Raising a lower bound with T1 and T2 operators, a few at a time: 5 electrons in 5 orbitals of the radical [N]=O with its N–O bond stretched to 2.95 Å

The radical NO (SMILES [N]=O), with its N–O bond stretched from 1.16 to 2.95 Å. It lies along z. We keep 5 electrons in 5 localized ROHF/cc-pVDZ orbitals of the doublet, and freeze the other 10. Filled in the mean field: 1 = pz(N), 2 = py(O). Half filled: 3 = px(N). Empty: 4 = py(N), 5 = pz(O).

Let a_p and b_p remove an up and a down electron from orbital p, and E_pq = a_p†a_q + b_p†b_q. Then H = Σ h_pq E_pq + ½ Σ (pq|rs) (E_pq E_rs − δ_qr E_ps) is defined by these rounded integrals, with h_pq = h_qp and (pq|rs) = (qp|rs) = (rs|pq). Any others are set to zero. That can drop small repulsion integrals, apart from their mean field, which we add to h. With that and the rounding, this H is only a model of the active space. Energies are in millihartree.
h11 = −2113, h22 = −1906, h33 = −2116, h44 = −2133, h55 = −1930, h15 = −14, h24 = −2
(11|11) = 675, (11|22) = 185, (11|33) = 622, (11|44) = 630, (11|55) = 199, (22|22) = 802, (22|33) = 174, (22|44) = 175, (22|55) = 720, (33|33) = 708, (33|44) = 646, (33|55) = 186, (44|44) = 729, (44|55) = 186, (55|55) = 797
(13|13) = 35, (14|14) = 35, (15|15) = 7, (25|25) = 40, (34|34) = 36
(11|15) = 44, (11|24) = 3, (22|15) = −36, (22|24) = −7, (33|15) = 41, (33|24) = 3, (44|15) = 42, (44|24) = 4, (55|15) = −40, (55|24) = −6
(12|25) = −2, (13|35) = 3, (14|45) = 3

E₀ is the lowest energy of this finite-basis H for 5 electrons with total spin 1/2. ⟨H⟩ is linear in the moments γ_pq = ⟨E_pq⟩ and Γ(pq|rs) = ⟨E_pq E_rs⟩ − δ_qr γ_ps, the spin-free one- and two-electron reduced density matrices (RDMs). As H is real, we can take the state to be real, with γ_pq = γ_qp and Γ(pq|rs) = Γ(rs|pq) = Γ(qp|sr). Minimizing ⟨H⟩ over all values of the moments that meet a chosen set of necessary conditions is a semidefinite program, and gives a lower bound (the variational 2-RDM method, or bootstrap).

Our operators are the excitations E_pq, the triplet excitations M_pq = √6 b_p†a_q, the singlet pairs S_pq = b_q a_p + b_p a_q, the triplet pairs T_pq = √6 a_q a_p, the hole pairs S† and T†, and c_p = √2 a_p and c†. The square roots only clear fractions. Averaging a state over all directions of its spin leaves γ and Γ unchanged, so we always do so, for trial states too. Then γ and Γ determine the averages of our operators' products, through ⟨a_p†a_q⟩ = γ_pq/2, ⟨a_p†b_r†b_s a_q⟩ = [2Γ(pq|rs) + Γ(ps|rq)]/6 and ⟨a_p†a_r†a_s a_q⟩ = [Γ(pq|rs) − Γ(ps|rq)]/6, and the same with a and b exchanged.

The N-representability conditions that we impose are:
- Sum rules, two for the number of electrons and one for the total spin: Σ γ_pp = 5, Σ_r Γ(pq|rr) = 4γ_pq and Σ Γ(pq|qp) = −4.
- The square O†O has ⟨O†O⟩ ≥ 0 for every real combination O of the operators in a chosen basis, so that their moment matrix ⟨A†B⟩ is positive semidefinite. It has a block for each type of operator, and the constant 1 counts as type E. Complete blocks give the P (S, T), Q (S†, T†) and G (E, M) conditions.

For a cubic operator O, the three-body terms cancel in the anticommutator {O†, O} = O†O + OO†, which we take as its square. So ⟨{O†, O}⟩ ≥ 0 is one more condition on the same moments (Erdahl). Cubic operators in the basis get blocks of their own, with entries ⟨{A†, B}⟩. The blocks Ec and Ma hold the products E_pq c_r (spin 1/2) and M_pq a_r (spin 3/2), and if complete they give the T2 condition. Sc and Ta hold S_pq c_r (spin 1/2) and T_pq a_r (spin 3/2), and give T1. Not all are independent, as S_pq c_r + S_qr c_p + S_rp c_q = 0.

This H is small enough to diagonalize, so we do that first. To make a trial state, we take the main kets of the exact lowest state, and optimize and round their amplitudes. This trial state, which we don't normalize, gives an upper bound. In its kets, pq creates the singlet pair a_p†b_q† + a_q†b_p†, pp creates a_p†b_p†, and a lone p creates a_p†.
ψ = 500|15 24 3⟩ + 167|15 34 2⟩ + 166|14 25 3⟩ + 165|13 24 5⟩ − 77|11 24 3⟩ − 38|11 34 2⟩ + 18|24 55 3⟩ + 11|15 22 3⟩ + 9|34 55 2⟩ + 5|13 22 5⟩
Its energy is U ≈ −6631.442. The orbitals hold 1.02, 1.00, 1.00, 1.00 and 0.98 electrons. By the gap we mean U minus the lower bound, and by a gain or loss a rise or fall of the lower bound. We also use E₀ to judge our progress and decide when to stop.

We start with every linear and quadratic operator in the basis. The bound is then −6633.176.

At each step we look for single operators or small groups that would rule out the current minimizer, and shortlist them, mainly by cheap estimates that use ψ. We try each candidate by solving again, and keep the one that raises the bound most per operator. Those that we show or work through are picked afterwards: the winner, and a sample that favours large gains and violations. Choices are made before rounding, and ties or very near ties are broken arbitrarily. Gains, losses and computed bounds follow from the rounded gaps, so a very small gain or loss shows as zero. Moments, matrix entries, weights and other diagnostics are each rounded from unrounded values, so they can disagree in the last digits, or show as zero when small. Numbers are computed in floating point unless they are called proved. Proved bounds are rounded outwards, and the windows between them come from the printed numbers. By the minimizer we mean the optimal moments, taken near their analytic centre if they aren't unique.

The dual solution is a certificate: it writes ⟨H⟩ as the bound plus nonnegative terms, such as weighted squares. A term's slack is its value in ψ, so the slacks add up to the gap and show where the bound, or ψ, falls short. In a tight certificate, an operator's square can therefore have a large weight only if the operator nearly annihilates ψ. A certificate's split into squares isn't unique, so squares that we quote in different places can come from different splits. If a square averages to −v at the minimizer, forcing it up to zero should raise the bound by about kv²/2, where k is its stiffness. A new operator often gains more than that, since it allows other squares too. One extra solve gives the stiffness of every square: 1/k = gᵀ(∇²Φ)⁻¹g, where g is the gradient of that average with respect to the independent moments, and Φ = −μ Σ log det is the interior-point solver's barrier, summed over the blocks and scalar inequalities, at the central path's point with μ = gap/200.

Step 1. The gap is 1.734. We try 32 candidates, and show 9.
add | lowest eigenvector of the enlarged matrix | eigenvalue −v | eigenvector's square in ψ | k | kv²/2 | gain
M11a4, M12a5 | M12a5 + 0.2 M11a4 | −0.34 | 0.54 | 2.8 | 0.16 | 0.074
M12a5, M33a4, M54a5 | 0.8 M12a5 + 0.5 M54a5 − 0.2 M33a4 | −0.43 | 0.44 | 5.9 | 0.55 | 0.196
M13a5 | M13a5 | −0.054 | 0.38 | 3.2 | 0.005 | 0.008
M14a5 | M14a5 | −0.042 | 0.38 | 1.8 | 0.002 | 0.002
M21a5 | M21a5 | −0.19 | 0.32 | 2.0 | 0.036 | 0.021
M31a3, M41a4, M51a5 | 0.9 M51a5 + 0.3 M31a3 + 0.3 M41a4 | −0.56 | 0.19 | 3.6 | 0.56 | 0.185
S14c2, S22c5, S24c1 | 0.6 S22c5 + 0.6 S14c2 − 0.5 S24c1 | −0.73 | 0.75 | 0.55 | 0.15 | 0.368
T12a5 | T12a5 | −0.19 | 0.32 | 2.0 | 0.036 | 0.021
T13a5 | T13a5 | −0.10 | 0.32 | 3.3 | 0.017 | 0.022
We keep S14c2, S22c5 and S24c1. The new certificate has S24c1 in the square of S22c5 − 0.1 S24c1 + 0.09 S14c2, with weight 2.9.

Step 2. The gap is 1.366. We try 35 candidates, and show 9.
Slack in each block or other part of the certificate, leaving out any that rounds to zero: E 0.16, M 1.00, S 0.08, S† 0.04, Sc 0.09.
(a) The minimizer has Γ(15|51) = 0.72 (0.34 in ψ; coefficient 7 in ⟨H⟩, counting every term with this moment) and Γ(35|53) = 0.48 (0.32 in ψ; coefficient 0 in ⟨H⟩). For A = M51a5, B = M31a3 and C = M41a4,
⟨{A†, A}⟩ = 3γ55 − Γ(11|55) − 2Γ(15|51) − 3Γ(55|55) = 0.53
⟨{A†, B}⟩ = −Γ(33|55) − 2Γ(35|53) = −1.95, ⟨{B†, B}⟩ = 3γ33 − Γ(11|33) − 2Γ(13|31) − 3Γ(33|33) = 3.98
⟨{A†, C}⟩ = −Γ(44|55) − 2Γ(45|54) = −1.49, ⟨{B†, C}⟩ = −Γ(33|44) − 2Γ(34|43) = 1.00, ⟨{C†, C}⟩ = 3γ44 − Γ(11|44) − 2Γ(14|41) − 3Γ(44|44) = 3.98
So O = A + 0.4B + 0.2C has ⟨{O†, O}⟩ = −0.67, against 0.30 in ψ.
Adding M31a3, M41a4 and M51a5 would give the enlarged matrix the lowest eigenvalue −0.57, whose eigenvector's square has stiffness 2.3, which suggests a gain of 0.37. They gain 0.209, though none of them helps alone.
(b) The minimizer has Γ(15|51) = 0.72 (0.34 in ψ; coefficient 7 in ⟨H⟩) and Γ(12|21) = 0.47 (0.31 in ψ; coefficient 0 in ⟨H⟩). For A = M21a5,
⟨{A†, A}⟩ = 3γ22 − 2Γ(11|22) + Γ(11|55) − Γ(12|21) − Γ(15|51) − 2Γ(22|55) − Γ(25|52) = −0.23
So O = A has ⟨{O†, O}⟩ = −0.23, against 0.32 in ψ.
Adding M21a5 would give eigenvalue −0.23 and stiffness 3.5, so we expect 0.093. It gains 0.044.
(c) The minimizer has γ15 = −0.149 (−0.116 in ψ; coefficient −28 in ⟨H⟩). For A = S22c1 and B = S22c5,
⟨{A†, A}⟩ = 8 − 4γ11 − 8γ22 + 4Γ(11|22) + 4Γ(22|22) = −0.01
⟨{A†, B}⟩ = −4γ15 + 4Γ(15|22) = 0.15, ⟨{B†, B}⟩ = 8 − 8γ22 − 4γ55 + 4Γ(22|22) + 4Γ(22|55) = 0.03
So O = A − 0.9B has ⟨{O†, O}⟩ = −0.26, against 0.003 in ψ.
Adding S22c1 would give eigenvalue −0.16 and stiffness 25, so we expect 0.32. It gains 0.368.
Gains from other candidates: E23c5 and E43c1 → 0.118; M21a2, M31a3 and M51a5 → 0.143; M51a2 → 0.033; S12c3 and S13c2 → 0.036; S44c1 → 0.024; T12a5 → 0.044.
We keep S22c1, which takes three electrons from pz(N) and py(O). The new certificate has S22c1 in the square of S22c5 − 0.21 S22c1 − 0.04 S14c2 + …, with weight 14, and its cross terms with S22c1 supply −24 of the coefficient −72 of Γ(15|22) in ⟨H⟩.

Step 3. The gap is 0.998. We try 41 candidates, and show 8.
Terms with most slack, taking at most one from each block: the square of M55 + 0.9 M51 + 0.7 M11 − 0.53 M15 + … with weight 0.44 has 0.85.
The minimizer has Γ(15|51) = 0.74 (0.34 in ψ; coefficient 7 in ⟨H⟩). For A = M13a5,
⟨{A†, A}⟩ = 3γ11 − 2Γ(11|33) − 2Γ(11|55) − Γ(13|31) − Γ(15|51) + Γ(33|55) − Γ(35|53) = −0.13
So O = A has ⟨{O†, O}⟩ = −0.13, against 0.38 in ψ.
Adding M13a5 would give eigenvalue −0.13 and stiffness 1.8, so we expect 0.015. It gains 0.010. The new minimizer satisfies this square mainly by moving Γ(35|53) from 0.43 to 0.28.
Other candidates:
add | eigenvector | −v | in ψ | k | kv²/2 | gain
E23c5, E43c1 | E43c1 + 0.2 E23c5 | −0.066 | 0.10 | 26 | 0.057 | 0.157
M21a2, M31a3, M51a5 | 0.9 M51a5 − 0.4 M21a2 + 0.3 M31a3 | −0.60 | 0.42 | 0.54 | 0.10 | 0.148
M31a3, M41a4, M51a5 | 0.9 M51a5 + 0.3 M31a3 + 0.2 M41a4 | −0.57 | 0.21 | 2.1 | 0.34 | 0.204
S24c5 | 0.9 S22c1 − 0.2 S24c5 + 0.2 S14c2 + 0.2 S22c5 + … | −0.16 | 0.14 | 6.5 | 0.083 | 0.146
S44c5 | S44c5 − 0.2 S24c1 + 0.1 S14c2 + 0.1 S22c5 + … | −0.16 | 0.15 | 6.2 | 0.079 | 0.176
T12a5 | T12a5 | −0.18 | 0.32 | 2.8 | 0.045 | 0.028
T14a5 | T14a5 | −0.038 | 0.32 | 1.8 | 0.001 | 0.001
We keep S44c5, which takes three electrons from py(N) and pz(O).

Step 4. The gap is 0.822. We try 37 candidates, and show 13.
Slack by part: E 0.05, M 0.69, S 0.02, S† 0.01, Sc 0.05.
(a) The minimizer has Γ(15|51) = 0.81 (0.34 in ψ; coefficient 7 in ⟨H⟩). For A = M51a5, B = M21a2 and C = M31a3,
⟨{A†, A}⟩ = 3γ55 − Γ(11|55) − 2Γ(15|51) − 3Γ(55|55) = 0.33
⟨{A†, B}⟩ = −Γ(22|55) − 2Γ(25|52) = 0.98, ⟨{B†, B}⟩ = 3γ22 − Γ(11|22) − 2Γ(12|21) − 3Γ(22|22) = 1.40
⟨{A†, C}⟩ = −Γ(33|55) − 2Γ(35|53) = −1.69, ⟨{B†, C}⟩ = −Γ(22|33) − 2Γ(23|32) = −0.97, ⟨{C†, C}⟩ = 3γ33 − Γ(11|33) − 2Γ(13|31) − 3Γ(33|33) = 3.98
So O = A − 0.4B + 0.3C has ⟨{O†, O}⟩ = −0.65, against 0.51 in ψ.
Adding M21a2, M31a3 and M51a5 would give eigenvalue −0.52 and stiffness 0.79, so we expect 0.11. They gain 0.212, though none of them helps alone.
(b) The minimizer has Γ(15|51) = 0.81 (0.34 in ψ; coefficient 7 in ⟨H⟩), γ11 = 1.020, γ44 = 0.999, γ55 = 0.979, Γ(11|44) = 1.020, Γ(11|55) = 0.975, Γ(14|41) = −0.999, Γ(44|55) = 0.979 and Γ(45|54) = 0.27. For O = S14c5 + 0.1 S15c4,
⟨{O†, O}⟩ = [4 − 2γ11 − 2γ44 − 2γ55 + 2Γ(11|44) + Γ(11|55) + 2Γ(14|41) + Γ(44|55)] + 0.01[4 − 2γ11 − 2γ44 − 2γ55 + Γ(11|44) + 2Γ(11|55) + 2Γ(15|51) + Γ(44|55)] + 0.2[γ11 + γ44 + γ55 + Γ(45|54) − 2 − Γ(11|44) − Γ(11|55) − Γ(14|41) − Γ(15|51)] = 0.000 + 0.036 − 0.108 = −0.072, against 0.024 in ψ.
Adding S14c5 and S15c4 would give eigenvalue −0.082 and stiffness 16, so we expect 0.054. They gain 0.120, and separately they gain 0.010 and 0.000.
(c) The minimizer has Γ(15|51) = 0.81 (0.34 in ψ; coefficient 7 in ⟨H⟩). For A = M51a5, B = M31a3 and C = M41a4,
⟨{A†, A}⟩ = 3γ55 − Γ(11|55) − 2Γ(15|51) − 3Γ(55|55) = 0.33
⟨{A†, B}⟩ = −Γ(33|55) − 2Γ(35|53) = −1.69, ⟨{B†, B}⟩ = 3γ33 − Γ(11|33) − 2Γ(13|31) − 3Γ(33|33) = 3.98
⟨{A†, C}⟩ = −Γ(44|55) − 2Γ(45|54) = −1.51, ⟨{B†, C}⟩ = −Γ(33|44) − 2Γ(34|43) = 1.00, ⟨{C†, C}⟩ = 3γ44 − Γ(11|44) − 2Γ(14|41) − 3Γ(44|44) = 3.98
So O = A + 0.3B + 0.3C has ⟨{O†, O}⟩ = −0.69, against 0.24 in ψ.
Adding M31a3, M41a4 and M51a5 would give eigenvalue −0.59 and stiffness 2.3, so we expect 0.40. They gain 0.207, though none of them helps alone.
Gains from other candidates: M11a5 and M33a5 → 0.129; M12a5 → 0.007; M14a5 → 0.001; M21a5 → 0.023; M31a5 → 0.026; M41a5 → 0.006; M51a2 → 0.006; M51a4 → 0.001; T12a5 → 0.023; T13a5 → 0.026.
We keep M21a2, M31a3 and M51a5.

Step 5. The gap is 0.610. We try 37 candidates, and show 6.
Slack by part: E 0.05, M 0.13, S 0.02, S† 0.02, Ma 0.32, Sc 0.07.
Terms with most slack: the square of M51a5 − 0.42 M21a2 + 0.11 M31a3 with weight 0.59 has 0.32; the square of M55 + 0.6 M44 + 0.59 M11 + 0.32 M51 + … with weight 0.087 has 0.13; the square of S22c5 + 0.35 S44c5 − 0.08 S22c1 − 0.07 S14c2 + … with weight 15 has 0.07.
The minimizer has Γ(15|51) = 0.70 (0.34 in ψ; coefficient 7 in ⟨H⟩) and Γ(45|54) = 0.68 (0.32 in ψ; coefficient 0 in ⟨H⟩). For A = M14a5,
⟨{A†, A}⟩ = 3γ11 − 2Γ(11|44) − 2Γ(11|55) − Γ(14|41) − Γ(15|51) + Γ(44|55) − Γ(45|54) = −0.34
So O = A has ⟨{O†, O}⟩ = −0.34, against 0.38 in ψ.
Adding M14a5 would give eigenvalue −0.34 and stiffness 6.9, so we expect 0.40. It gains 0.070.
Other candidates:
add | eigenvector | −v | in ψ | k | kv²/2 | gain
M41a4 | 0.9 M51a5 + 0.4 M41a4 − 0.1 M21a2 + 0.1 M31a3 | −0.76 | 0.35 | 2.3 | 0.66 | 0.181
M41a5 | M41a5 | −0.41 | 0.32 | 6.8 | 0.57 | 0.087
S25c4 | 0.7 S25c4 − 0.6 S14c2 + 0.1 S24c1 − 0.1 S22c1 + … | −0.043 | 0.022 | 55 | 0.051 | 0.085
S55c1 | 0.7 S55c1 − 0.5 S22c5 − 0.4 S14c2 − 0.1 S44c5 + … | −0.038 | 0.017 | 11 | 0.008 | 0.016
T14a5 | T14a5 | −0.41 | 0.32 | 6.8 | 0.57 | 0.087
We keep M41a4, which takes two electrons from pz(N) and py(N) and puts one into py(N).

Step 6. The gap is 0.429. We try 34 candidates, and show 10.
(a) The minimizer has Γ(15|51) = 0.62 (0.34 in ψ; coefficient 7 in ⟨H⟩) and Γ(35|53) = 0.20 (0.32 in ψ; coefficient 0 in ⟨H⟩). For A = S13c5 and B = S15c3,
⟨{A†, A}⟩ = 4 − 2γ11 − 2γ33 − 2γ55 + 2Γ(11|33) + Γ(11|55) + 2Γ(13|31) + Γ(33|55) = −0.004
⟨{A†, B}⟩ = −2 + γ11 + γ33 + γ55 − Γ(11|33) − Γ(11|55) − Γ(13|31) − Γ(15|51) + Γ(35|53) = −0.42, ⟨{B†, B}⟩ = 4 − 2γ11 − 2γ33 − 2γ55 + Γ(11|33) + 2Γ(11|55) + 2Γ(15|51) + Γ(33|55) = 3.20
So O = A + 0.1B has ⟨{O†, O}⟩ = −0.056, against 0.023 in ψ.
Adding S13c5 and S15c3 would give eigenvalue −0.059 and stiffness 39, so we expect 0.068. They gain 0.116, and separately they gain 0.020 and 0.000.
(b) The minimizer has Γ(15|51) = 0.62 (0.34 in ψ; coefficient 7 in ⟨H⟩) and Γ(35|53) = 0.20 (0.32 in ψ; coefficient 0 in ⟨H⟩). For A = S13c5 and B = S35c1,
⟨{A†, A}⟩ = 4 − 2γ11 − 2γ33 − 2γ55 + 2Γ(11|33) + Γ(11|55) + 2Γ(13|31) + Γ(33|55) = 0.00
⟨{A†, B}⟩ = −2 + γ11 + γ33 + γ55 − Γ(11|33) − Γ(13|31) + Γ(15|51) − Γ(33|55) − Γ(35|53) = 0.43, ⟨{B†, B}⟩ = 4 − 2γ11 − 2γ33 − 2γ55 + Γ(11|33) + Γ(11|55) + 2Γ(33|55) + 2Γ(35|53) = 2.35
So O = A − 0.2B has ⟨{O†, O}⟩ = −0.078, against 0.10 in ψ.
Adding S13c5 and S35c1 would give eigenvalue −0.080 and stiffness 16, so we expect 0.051. They gain 0.116, and separately they gain 0.020 and 0.000.
Gains from other candidates: E31c5 → 0.020; E41c5 and E45c1 → 0.061; M22a5 → 0.010; M33a5 → 0.009; S13c5 → 0.020; S25c1 → 0.021; S33c1 → 0.001; S55c1 → 0.021.
We keep S13c5 and S15c3. The new certificate has S15c3 in the square of S13c5 + 0.04 S15c3, with weight 5.7.

Step 7. The gap is 0.313. We try 41 candidates, and show 12.
Slack by part: E 0.022, S 0.015, S† 0.009, Ma 0.188, Sc 0.079.
Terms with most slack: the square of M51a5 + 0.3 M31a3 − 0.3 M21a2 + 0.1 M41a4 with weight 0.49 has 0.19; the square of S22c5 + 0.35 S44c5 − 0.12 S22c1 − 0.08 S14c2 + … with weight 15 has 0.07.
(a) The minimizer has Γ(12|52) = −0.007 (0.000 in ψ; coefficient −4 in ⟨H⟩). For A = S22c5 and B = S55c1,
⟨{A†, A}⟩ = 8 − 8γ22 − 4γ55 + 4Γ(22|22) + 4Γ(22|55) = 0.003
⟨{A†, B}⟩ = −4Γ(12|52) = 0.028, ⟨{B†, B}⟩ = 8 − 4γ11 − 8γ55 + 4Γ(11|55) + 4Γ(55|55) = 0.004
So O = A − B has ⟨{O†, O}⟩ = −0.049, against 0.0014 in ψ.
Adding S55c1 would give eigenvalue −0.043 and stiffness 10, so we expect 0.009. It gains 0.017.
(b) The minimizer has Γ(15|51) = 0.50 (0.34 in ψ; coefficient 7 in ⟨H⟩). For A = M51a5, B = M21a2, C = M31a3 and D = M33a5,
⟨{A†, A}⟩ = 3γ55 − Γ(11|55) − 2Γ(15|51) − 3Γ(55|55) = 0.9536
⟨{A†, B}⟩ = −Γ(22|55) − 2Γ(25|52) = 0.9803, ⟨{B†, B}⟩ = 3γ22 − Γ(11|22) − 2Γ(12|21) − 3Γ(22|22) = 1.164
⟨{A†, C}⟩ = −Γ(33|55) − 2Γ(35|53) = −1.778, ⟨{B†, C}⟩ = −Γ(22|33) − 2Γ(23|32) = −1.557, ⟨{C†, C}⟩ = 3γ33 − Γ(11|33) − 2Γ(13|31) − 3Γ(33|33) = 3.976
⟨{A†, D}⟩ = −2Γ(13|35) − Γ(15|33) = 0.209, ⟨{B†, D}⟩ = 0, ⟨{C†, D}⟩ = 2Γ(13|35) + Γ(15|33) = −0.209, ⟨{D†, D}⟩ = 3γ33 − 3Γ(33|33) − Γ(33|55) − 2Γ(35|53) = 1.22
So O = A − 0.5B + 0.23C − 0.13D has ⟨{O†, O}⟩ = −0.0064, against 0.49 in ψ.
Adding M33a5 would give eigenvalue −0.015 and stiffness 190, so we expect 0.021. It gains 0.009.
(c) The minimizer has Γ(45|54) = 0.09 (0.32 in ψ; coefficient 0 in ⟨H⟩) and Γ(15|51) = 0.50 (0.34 in ψ; coefficient 7 in ⟨H⟩). For A = E41c5 and B = E45c1,
⟨{A†, A}⟩ = 2γ44 + Γ(11|55) + 2Γ(14|41) − Γ(44|55) = 0.00
⟨{A†, B}⟩ = −γ44 − Γ(14|41) + Γ(15|51) − Γ(45|54) = 0.41, ⟨{B†, B}⟩ = 2γ44 − Γ(11|44) + Γ(11|55) + 2Γ(45|54) = 2.15
So O = A − 0.2B has ⟨{O†, O}⟩ = −0.078, against 0.10 in ψ.
Adding E41c5 and E45c1 would give eigenvalue −0.077 and stiffness 4.8, so we expect 0.014. They gain 0.041, and separately they gain 0.006 and 0.000.
Gains from other candidates: M22a5 → 0.007; S11c3 → 0.009; S11c5 → 0.018; S13c4 and S34c5 → 0.039; S14c5, S44c2 and S45c1 → 0.047; S14c5 and S45c1 → 0.039; S22c3 → 0.017; S23c4 → 0.005; S25c4 → 0.003.
We keep E41c5 and E45c1. The new certificate has E45c1 in the square of E41c5 − 0.03 E45c1, with weight 2.9.

Step 8. The gap is 0.272. We try 52 candidates, and show 9.
add | eigenvector | −v | in ψ | k | kv²/2 | gain
E31c2, E32c1 | E31c2 − 0.2 E32c1 | −0.090 | 0.17 | 5.3 | 0.021 | 0.021
E42c2 | 0.8 E41c5 + 0.6 E42c2 + … | −0.0056 | 0.0012 | 650 | 0.010 | 0.014
M11a5 | 0.9 M51a5 − 0.4 M21a2 + 0.2 M31a3 − 0.1 M11a5 + … | −0.015 | 0.29 | 120 | 0.014 | 0.009
S11c5 | 0.9 S11c5 − 0.3 S22c1 + 0.2 S44c5 + 0.1 S14c2 + … | −0.057 | 0.043 | 2.2 | 0.004 | 0.018
S12c3, S23c1 | 0.8 S23c1 + 0.6 S12c3 | −0.038 | 0.065 | 33 | 0.024 | 0.021
S22c3 | 0.8 S13c5 − 0.6 S22c3 + … | −0.010 | 0.0010 | 190 | 0.010 | 0.016
S23c4 | S13c5 + 0.09 S23c4 + … | −0.015 | 0.021 | 17 | 0.002 | 0.007
S55c1 | 0.7 S55c1 − 0.5 S14c2 − 0.4 S22c5 + 0.2 S22c1 + … | −0.047 | 0.015 | 8.2 | 0.009 | 0.017
S55c3 | 0.9 S13c5 − 0.3 S55c3 + 0.07 S15c3 | −0.0029 | 0.0033 | 160 | 0.001 | 0.003
We keep S11c5, which takes three electrons from pz(N) and pz(O).

Step 9. The gap is 0.254. We try 47 candidates, and show 7.
add | eigenvector | −v | in ψ | k | kv²/2 | gain
E31c2, E32c1 | E31c2 − 0.2 E32c1 | −0.085 | 0.16 | 5.8 | 0.021 | 0.019
M11a5 | 0.9 M51a5 − 0.4 M21a2 + 0.2 M31a3 − 0.1 M11a5 + … | −0.018 | 0.29 | 130 | 0.021 | 0.010
M22a5 | 0.9 M51a5 − 0.4 M21a2 + 0.2 M31a3 + 0.06 M22a5 + … | −0.015 | 0.29 | 120 | 0.014 | 0.008
S13c2, S23c1 | S13c2 − 0.2 S23c1 | −0.084 | 0.16 | 5.8 | 0.020 | 0.019
S13c2, S23c1, S35c2 | S13c2 − 0.2 S23c1 + 0.09 S35c2 | −0.10 | 0.15 | 5.5 | 0.028 | 0.032
S44c1 | 0.7 S44c1 + 0.5 S44c5 − 0.4 S22c5 + 0.3 S14c2 + … | −0.0029 | 0.00073 | 14 | <0.001 | 0.003
S45c2 | 0.6 S22c5 + 0.6 S14c2 + 0.6 S22c1 + 0.07 S45c2 + … | −0.0030 | 0.011 | 120 | 0.001 | 0.002
We keep S13c2, S23c1 and S35c2.

Step 10. The gap is 0.222. We try 51 candidates, and show 9.
Slack by part: E 0.010, S 0.010, S† 0.007, Ec 0.012, Ma 0.092, Sc 0.091.
Terms with most slack: the square of M51a5 + 0.34 M31a3 + 0.34 M41a4 + … with weight 0.41 has 0.09; the square of S22c5 + 0.32 S44c5 − 0.14 S22c1 − 0.07 S14c2 + … with weight 18 has 0.06.
add | eigenvector | −v | in ψ | k | kv²/2 | gain
E12c1, E32c3, E33c2, E42c4, E52c5 | 0.8 E52c5 + 0.6 E33c2 + 0.2 E12c1 + 0.2 E32c3 + … | −0.029 | 0.0075 | 1600 | 0.67 | 0.065
M11a5 | 0.9 M51a5 + 0.3 M31a3 + 0.3 M41a4 − 0.1 M11a5 + … | −0.012 | 0.18 | 180 | 0.013 | 0.006
M33a5 | 0.9 M51a5 + 0.3 M41a4 + 0.3 M31a3 − 0.09 M33a5 + … | −0.011 | 0.18 | 200 | 0.012 | 0.006
S14c3 | S13c2 − 0.2 S14c3 + 0.08 S35c2 − 0.05 S23c1 | −0.0013 | 0.015 | 140 | <0.001 | 0.001
S23c5 | 0.7 S13c2 + 0.5 S35c2 + 0.5 S23c5 − 0.07 S23c1 | −0.0061 | 0.010 | 320 | 0.006 | 0.010
S24c5 | 0.7 S14c2 + 0.6 S22c5 + 0.3 S22c1 − 0.08 S24c5 + … | −0.0060 | 0.017 | 100 | 0.002 | 0.009
S25c1 | S25c1 | −0.00066 | 0.00041 | 5800 | 0.001 | 0.002
S25c4 | 0.7 S25c4 − 0.5 S14c2 − 0.3 S44c5 + 0.3 S11c5 + … | −0.013 | 0.010 | 34 | 0.003 | 0.008
S44c1 | 0.7 S44c1 + 0.6 S44c5 − 0.3 S22c5 + 0.2 S14c2 + … | −0.0040 | 0.00088 | 10 | <0.001 | 0.008
We keep E12c1, E32c3, E33c2, E42c4 and E52c5.

Step 11. The gap is 0.157. We try 51 candidates, and show 7.
Slack by part: E 0.009, S 0.011, S† 0.008, Ec 0.032, Sc 0.097.
Terms with most slack: the square of S22c5 + 0.32 S44c5 − 0.14 S22c1 − 0.07 S14c2 + … with weight 18 has 0.065; the square of E41c5 − 0.47 E52c5 − 0.37 E33c2 − 0.1 E12c1 + … with weight 3.1 has 0.019.
add | eigenvector | −v | in ψ | k | kv²/2 | gain
E12c5 | 0.8 E52c5 + 0.6 E33c2 + 0.2 E12c1 − 0.04 E12c5 + … | −0.0046 | 0.0021 | 4100 | 0.043 | 0.010
S23c5 | 0.7 S13c2 + 0.5 S35c2 + 0.5 S23c5 − 0.07 S23c1 | −0.0072 | 0.010 | 290 | 0.008 | 0.011
E15c2 | 0.8 E52c5 + 0.6 E33c2 + 0.2 E12c1 + 0.04 E15c2 + … | −0.0048 | 0.0021 | 4300 | 0.050 | 0.011
E43c3 | 0.7 E43c3 + 0.5 E52c5 + 0.4 E33c2 + 0.1 E12c1 + … | −0.0015 | 0.0034 | 120 | <0.001 | 0.000
S14c3 | S13c2 − 0.3 S14c3 + 0.08 S35c2 − 0.05 S23c1 | −0.0018 | 0.015 | 120 | <0.001 | 0.000
S25c3 | 0.8 S13c2 − 0.6 S25c3 − 0.09 S23c1 + 0.06 S35c2 | −0.010 | 0.012 | 130 | 0.007 | 0.011
S25c4 | 0.7 S25c4 − 0.4 S44c5 − 0.4 S14c2 + 0.3 S22c5 + … | −0.010 | 0.0073 | 27 | 0.001 | 0.003
We keep S23c5, which takes three electrons from py(O), px(N) and pz(O). To see why S35c2 and S23c5 go together, note that (S35c2)†|15 24 3⟩ = −(S23c5)†|15 24 3⟩ and (S35c2)†|13 24 5⟩ = −(S23c5)†|15 24 3⟩. In ψ, |15 24 3⟩ and |13 24 5⟩ have amplitudes 500 and 165, so they cancel in the adjoint of S35c2 + 1.3 S23c5. Its square averages to 0.28 in ψ, against 2.6 for S35c2 alone. The new certificate has S23c5 in the square of S13c2 + 0.82 S35c2 + 0.74 S23c5 − 0.09 S23c1, with weight 1.5.

Step 12. The gap is 0.146. We try 52 candidates, and show 8.
add | eigenvector | −v | in ψ | k | kv²/2 | gain
E12c5 | 0.8 E52c5 + 0.6 E33c2 + 0.2 E12c1 − 0.04 E12c5 + … | −0.0048 | 0.0021 | 5000 | 0.058 | 0.011
E15c2 | 0.8 E52c5 + 0.6 E33c2 + 0.2 E12c1 + 0.04 E15c2 + … | −0.0048 | 0.0021 | 5200 | 0.060 | 0.012
S11c3 | S13c5 + 0.2 S11c3 + 0.05 S15c3 | −0.0014 | 0.0016 | 410 | <0.001 | 0.002
S11c4, S45c1, S55c4 | 0.7 S11c4 − 0.7 S55c4 − 0.2 S45c1 | −0.0070 | 0.00036 | 160 | 0.004 | 0.007
S25c4 | 0.7 S25c4 − 0.5 S14c2 − 0.4 S44c5 − 0.2 S22c1 + … | −0.0068 | 0.014 | 43 | 0.001 | 0.002
S25c4, S45c2 | 0.8 S14c2 − 0.5 S25c4 + 0.2 S22c5 + 0.2 S22c1 + … | −0.011 | 0.021 | 77 | 0.005 | 0.015
S44c1 | 0.7 S44c1 − 0.5 S22c5 + 0.4 S44c5 + 0.2 S14c2 + … | −0.0019 | 0.00042 | 37 | <0.001 | 0.007
S45c2 | 0.8 S14c2 + 0.5 S22c5 + 0.2 S22c1 + 0.08 S45c2 + … | −0.0072 | 0.023 | 75 | 0.002 | 0.007
We keep E15c2, which takes two electrons from py(O) and pz(O) and puts one into pz(N). The new certificate has E15c2 in the square of E52c5 + 0.8 E33c2 − 0.26 E41c5 + 0.06 E15c2 + …, with weight 1.4.

Step 13. The gap is 0.134. We try 51 candidates, and show 7.
add | eigenvector | −v | in ψ | k | kv²/2 | gain
E41c1 | 0.8 E41c5 − 0.6 E41c1 − 0.07 E45c1 + … | −0.0053 | 0.0041 | 210 | 0.003 | 0.007
E42c2 | 0.7 E42c2 − 0.5 E52c5 − 0.4 E33c2 − 0.1 E42c4 + … | −0.0019 | 0.0013 | 130 | <0.001 | 0.000
E45c5 | 0.8 E41c5 + 0.6 E45c5 − 0.07 E45c1 + 0.04 E52c5 + … | −0.0041 | 0.0041 | 140 | 0.001 | 0.003
S24c5 | 0.8 S14c2 + 0.6 S22c5 + 0.2 S22c1 − 0.08 S24c5 + … | −0.0056 | 0.021 | 84 | 0.001 | 0.007
S25c4 | 0.7 S25c4 − 0.5 S14c2 − 0.4 S44c5 − 0.3 S22c1 + … | −0.0064 | 0.012 | 38 | 0.001 | 0.001
S25c4, S45c2 | 0.8 S14c2 − 0.5 S25c4 + 0.2 S22c5 + 0.2 S22c1 + … | −0.011 | 0.020 | 80 | 0.005 | 0.014
S45c2 | 0.8 S14c2 + 0.5 S22c5 + 0.2 S22c1 + 0.08 S45c2 + … | −0.0067 | 0.022 | 75 | 0.002 | 0.006
We keep E41c1, which takes two electrons from pz(N) and puts one into py(N).

Step 14. The gap is 0.127. We try 51 candidates, and show 11.
(a) The minimizer has Γ(15|51) = 0.365 (0.336 in ψ; coefficient 7 in ⟨H⟩) and γ15 = −0.120 (−0.116 in ψ; coefficient −28 in ⟨H⟩). For A = S13c5, B = S11c3 and C = S15c3,
⟨{A†, A}⟩ = 4 − 2γ11 − 2γ33 − 2γ55 + 2Γ(11|33) + Γ(11|55) + 2Γ(13|31) + Γ(33|55) = 0.00090
⟨{A†, B}⟩ = 2γ15 − 2Γ(11|15) + 2Γ(13|35) = 0.0047, ⟨{B†, B}⟩ = 8 − 8γ11 − 4γ33 + 4Γ(11|11) + 4Γ(11|33) = 0.076
⟨{A†, C}⟩ = −2 + γ11 + γ33 + γ55 − Γ(11|33) − Γ(11|55) − Γ(13|31) − Γ(15|51) + Γ(35|53) = −0.0493, ⟨{B†, C}⟩ = −4γ15 + 4Γ(11|15) + 2Γ(15|33) = −0.383, ⟨{C†, C}⟩ = 4 − 2γ11 − 2γ33 − 2γ55 + Γ(11|33) + 2Γ(11|55) + 2Γ(15|51) + Γ(33|55) = 2.69
So O = A + 0.1B + 0.03C has ⟨{O†, O}⟩ = −0.00024, against 0.00047 in ψ.
Adding S11c3 would give eigenvalue −0.00024 and stiffness 2300, so we expect less than 0.001. It gains 0.001.
(b) The minimizer has Γ(24|42) = 0.25 (0.34 in ψ; coefficient 0 in ⟨H⟩) and Γ(12|21) = 0.40 (0.31 in ψ; coefficient 0 in ⟨H⟩). For A = S14c2, B = S24c5 and C = S24c1,
⟨{A†, A}⟩ = 4 − 2γ11 − 2γ22 − 2γ44 + Γ(11|22) + 2Γ(11|44) + 2Γ(14|41) + Γ(22|44) = 0.0189
⟨{A†, B}⟩ = γ15 + Γ(12|25) − Γ(14|45) − Γ(15|44) = 0.188, ⟨{B†, B}⟩ = 4 − 2γ22 − 2γ44 − 2γ55 + 2Γ(22|44) + Γ(22|55) + 2Γ(24|42) + Γ(44|55) = 2.50
⟨{A†, C}⟩ = −2 + γ11 + γ22 + γ44 − Γ(11|44) + Γ(12|21) − Γ(14|41) − Γ(22|44) − Γ(24|42) = 0.152, ⟨{B†, C}⟩ = −2γ15 + Γ(15|22) + Γ(15|44) = 0.00, ⟨{C†, C}⟩ = 4 − 2γ11 − 2γ22 − 2γ44 + Γ(11|22) + Γ(11|44) + 2Γ(22|44) + 2Γ(24|42) = 2.50
So O = A − 0.08B − 0.06C has ⟨{O†, O}⟩ = −0.0044, against 0.019 in ψ.
Adding S24c5 would give eigenvalue −0.0061 and stiffness 110, so we expect 0.002. It gains 0.008.
(c) For A = S33c5,
⟨{A†, A}⟩ = 8 − 8γ33 − 4γ55 + 4Γ(33|33) + 4Γ(33|55) = −0.00061
So O = A has ⟨{O†, O}⟩ = −0.00061, against 0 in ψ.
Adding S33c5 would give eigenvalue −0.00067 and stiffness 870, so we expect less than 0.001. It gains 0.001.
Gains from other candidates: E11c2 → 0.001; E12c5 → 0.001; E21c1 → 0.007; E25c1 → 0.000; S22c3 and S34c2 → 0.001; S25c4 → 0.001; S44c1 → 0.008; S45c2 → 0.007.
We keep S44c1, which takes three electrons from pz(N) and py(N).

Step 15. The gap is 0.119. We try 48 candidates, and show 7.
add | eigenvector | −v | in ψ | k | kv²/2 | gain
E21c1 | E41c5 − 0.2 E21c1 − 0.07 E41c1 + … | −0.00067 | 0.00073 | 37000 | 0.008 | 0.006
E42c2 | 0.7 E42c2 − 0.5 E52c5 − 0.4 E33c2 − 0.1 E42c4 + … | −0.0014 | 0.0013 | 420 | <0.001 | 0.002
E43c3 | 0.7 E43c3 + 0.5 E52c5 + 0.4 E33c2 − 0.1 E41c5 + … | −0.0016 | 0.0011 | 150 | <0.001 | 0.001
S11c3, S55c3 | 0.7 S13c5 + 0.5 S11c3 − 0.5 S55c3 + 0.1 S15c3 | −0.0066 | 0.00023 | 130 | 0.003 | 0.004
S13c4 | 0.7 S13c2 + 0.6 S35c2 + 0.5 S23c5 + 0.09 S13c4 + … | −0.00016 | 0.0062 | 6200 | <0.001 | 0.001
S33c4, S44c2 | 0.7 S33c4 + 0.7 S44c2 | −0.0071 | 0 | 7.4 | <0.001 | 0.003
S45c3 | 0.7 S13c2 + 0.5 S35c2 + 0.5 S23c5 + 0.013 S45c3 + … | −0.00047 | 0.0067 | 14000 | 0.002 | 0.002
We keep E21c1, which takes two electrons from pz(N) and puts one into py(O).

Step 16. The gap is 0.113. We try 49 candidates, and show 13.
Terms with most slack: the square of S22c5 − 0.36 S44c1 + 0.34 S44c5 − 0.09 S14c2 + … with weight 16 has 0.052.
(a) The minimizer has Γ(22|24) = 0.026 (0.022 in ψ; coefficient −14 in ⟨H⟩). For A = S22c4 and B = S44c2,
⟨{A†, A}⟩ = 8 − 8γ22 − 4γ44 + 4Γ(22|22) + 4Γ(22|44) = 0.002
⟨{A†, B}⟩ = 4γ24 − 4Γ(22|24) − 4Γ(24|44) = −0.011, ⟨{B†, B}⟩ = 8 − 4γ22 − 8γ44 + 4Γ(22|44) + 4Γ(44|44) = 0.001
So O = A + B has ⟨{O†, O}⟩ = −0.019, against 0 in ψ.
Adding S22c4 and S44c2 would give eigenvalue −0.010 and stiffness 8.2, so we expect less than 0.001. They gain 0.001.
(b) For A = S33c4,
⟨{A†, A}⟩ = 8 − 8γ33 − 4γ44 + 4Γ(33|33) + 4Γ(33|44) = −0.00037
So O = A has ⟨{O†, O}⟩ = −0.00037, against 0 in ψ.
Adding S33c4 would give eigenvalue −0.00037 and stiffness 22000, so we expect 0.002. It gains 0.003.
Gains from other candidates: E14c1 → 0.000; E21c5 → 0.001; E22c2 → 0.002; E34c3 → 0.000; E44c2 → 0.000; E54c5 → 0.001; E55c2 → 0.001; S11c3 → 0.003; S24c5 → 0.003; S33c2 and S33c4 → 0.003; S45c3 → 0.002.
We keep S33c4, which takes three electrons from px(N) and py(N).

Step 17. The gap is 0.110. We try 49 candidates, and show 7.
Slack by part: E 0.009, S 0.003, S† 0.003, Ec 0.010, Sc 0.085.
add | eigenvector | −v | in ψ | k | kv²/2 | gain
E14c5, E54c5 | 0.7 E52c5 + 0.6 E33c2 − 0.3 E14c5 + 0.1 E12c1 + … | −0.00045 | 0.0016 | 9200 | 0.001 | 0.001
E22c2 | 0.7 E52c5 + 0.5 E33c2 + 0.4 E22c2 + 0.2 E12c1 + … | −0.00047 | 0.0014 | 12000 | 0.001 | 0.001
S25c4 | 0.7 S22c5 + 0.6 S25c4 − 0.3 S22c1 − 0.2 S44c1 + … | −0.0038 | 0.00088 | 78 | 0.001 | 0.003
S33c1 | 0.7 S33c1 + 0.6 S11c5 + 0.2 S14c2 − 0.1 S22c5 + … | −0.0014 | 0.00056 | 120 | <0.001 | 0.000
S33c2 | 0.7 S33c4 + 0.7 S33c2 | −0.0037 | 0 | 19 | <0.001 | 0.000
S33c5 | 0.9 S33c5 + 0.4 S11c5 + 0.1 S44c5 − 0.08 S22c1 + … | −0.00035 | 0.00011 | 2000 | <0.001 | 0.000
S55c3 | S13c5 − 0.2 S55c3 + 0.05 S15c3 | −0.0012 | 0.0015 | 1300 | 0.001 | 0.004
We keep S55c3, which takes three electrons from px(N) and pz(O).

With 29 operators added, the bound is −6631.548 and the gap is 0.106. We stop here, because little is left to gain in this way.

To judge what completing one block would gain, we can add up kv²/2 over the negative eigenvectors that it would have at the last minimizer:
block | lowest eigenvalue | Σ kv²/2 | gain
Ec | −0.0069 | 0.038 | 0.063
Ma | 0.057 | 0 | 0.000
Sc | −0.012 | 0.005 | 0.030
Ta | 0.23 | 0 | 0.000
Completing every cubic block would leave a gap of 0.039.

A cheaper search takes the candidate with the highest score per operator at each step, without trying the others. Let −v be the lowest eigenvalue that the candidate's block would have at the minimizer, and s the average in ψ of that eigenvector's square. To offset the factors √6, we divide the violations in blocks Ma and Ta by 1.5 before comparing them. From the same start, each score picks up to 13 operators, and stops sooner if it finds no candidate that fits. These are its picks, and the gap after each:
By the violation v: S14c2, S22c5 and S24c1 → 1.366; E31c2 and E32c1 → 1.329; S22c1 → 0.987; S44c5 → 0.821; M31a3, M41a4 and M51a5 → 0.615; M21a2 → 0.429; E41c5 and E45c1 → 0.342.
By the relative violation v/(v + s): E13c3 → 1.728; E23c3 → 1.728; E43c3 → 1.728; E53c3 → 1.728; S44c2 → 1.728; S22c4 → 1.728; S33c2 → 1.728; S55c1 → 1.728; S11c5 → 1.728; S14c5 → 1.717; S44c1 → 1.717; S44c5 → 1.438; S33c1 → 1.437.
By their product v²/(v + s): S14c2, S22c5 and S24c1 → 1.366; S22c1 → 0.998; M31a3, M41a4 and M51a5 → 0.794; S45c2 → 0.634; M21a2 → 0.460; S11c5 → 0.421; S14c5 and S45c1 → 0.373; S25c4 → 0.340.
By the estimate kv²/2, capped at gap × v/(v + s): M31a3, M41a4 and M51a5 → 1.549; S44c1 and S45c2 → 1.152; S44c5 → 0.992; T12a5 → 0.937; M11a5, M33a5 and M41a2 → 0.819; E31c5 and E35c5 → 0.734; S22c1 → 0.600.
The search above left 0.272 after 13 operators.

The sum-of-squares certificate for the conditions that we chose, rounded to rational numbers and verified in exact arithmetic, proves E₀ ≥ −6631.549. These are some of its main squares:
weight | operator | slack
462 | E55 + 0.93 E22 − 0.12 E15 − 1.93 + … | 0.007
25 | S55† + 0.37 S22† − 0.22 S15† + 0.16 S11† + … | 0.001
17 | S11 + 0.48 S44 + 0.48 S33 + 0.24 S15 + … | 0.001
10 | E41c5 − 0.16 E21c1 − 0.14 E41c1 − 0.03 E45c1 + … | 0.006
1.3 | S13c2 + 0.71 S35c2 + 0.64 S23c5 − 0.08 S23c1 | 0.019
1.3 | E52c5 + 0.8 E33c2 + 0.2 E12c1 + 0.2 E32c3 + … | 0.005
Note that E55|15 24 3⟩ = |15 24 3⟩. So this ket of ψ is annihilated by E55 − 1. Its square averages to 0.018 in ψ, against 1.0 for E55 alone.

With the trial state, we have proved −6631.549 ≤ E₀ ≤ −6631.442, a window of 0.107. Our earlier diagonalization gave E₀ ≈ −6631.458, so the lower bound is off by 0.091 and the upper by 0.016.